Onsager's bound for 38 line charges in an anisotropic harmonic trap

38 classical line charges (or point vortices) move in a plane, each of charge q = 1. A pair at distance r has the energy −qq′ ln r, and the trap gives each particle (2x² + 3y²)/2. Enclose the lowest energy E₀.

Bounds are rounded outwards (lower ones down, upper ones up). Gaps come from the printed bounds.

Onsager's idea is to smear each charge over a disc of radius a. By Newton's theorem that can only lower the repulsions, and it adds the self-energy q²(1/8 − ½ ln a). The result is a charged fluid, whose energy is convex in its density, so it can't lie below the fluid's equilibrium.

The fluid. A uniform ellipse with charge Q = 38 and semi-axes X, Y has the inner field 2Q(x/X, y/Y)/(X + Y). To cancel the trap it needs X(X + Y) = 38 and Y(X + Y) = 76/3. So (X + Y)² = 190/3, X = 4.7749 and Y = 3.1833. Its energy is Q²[3/8 − ½ ln((X + Y)/2)] = 1444[3/8 − ¼ ln(95/6)] = −455.6244.

Smearing also raises a particle's trap energy by (5/8)qa². The two costs are least at a² = (2/5)q, when the disc has the fluid's density, and then total q²(3/8 − ½ ln a). So a = 0.6325, and with the unrounded a each particle costs 0.604073. Subtracting 22.9548 gives E₀ ≥ −478.580.

The best of 300 numerical descents gives −478.580 ≤ E₀ ≤ −478.388. Smearing adds 3.800 to each of its second moments Σqx², which the table compares with the fluid's.
axis | fluid's edge | farthest particle | fluid's moment | crystal's | smeared crystal's
x | 4.77 | 4.24 | 216.6 | 212.6 | 216.4
y | 3.18 | 2.69 | 96.27 | 92.62 | 96.42

Overlapping discs account for 14.5% of the gap (uncertified, from unrounded values): 72 pairs within 1.26, the closest at 1.08. The rest is the smeared crystal's energy above the fluid's. Relative to Σq² = 38, the gap is 0.51%. Other shapes, each at its best size, do no better:
smearing | lower bound | gap
hollow rings | −480.42 | 5.3%
Gaussian clouds | −479.313 | 2.4%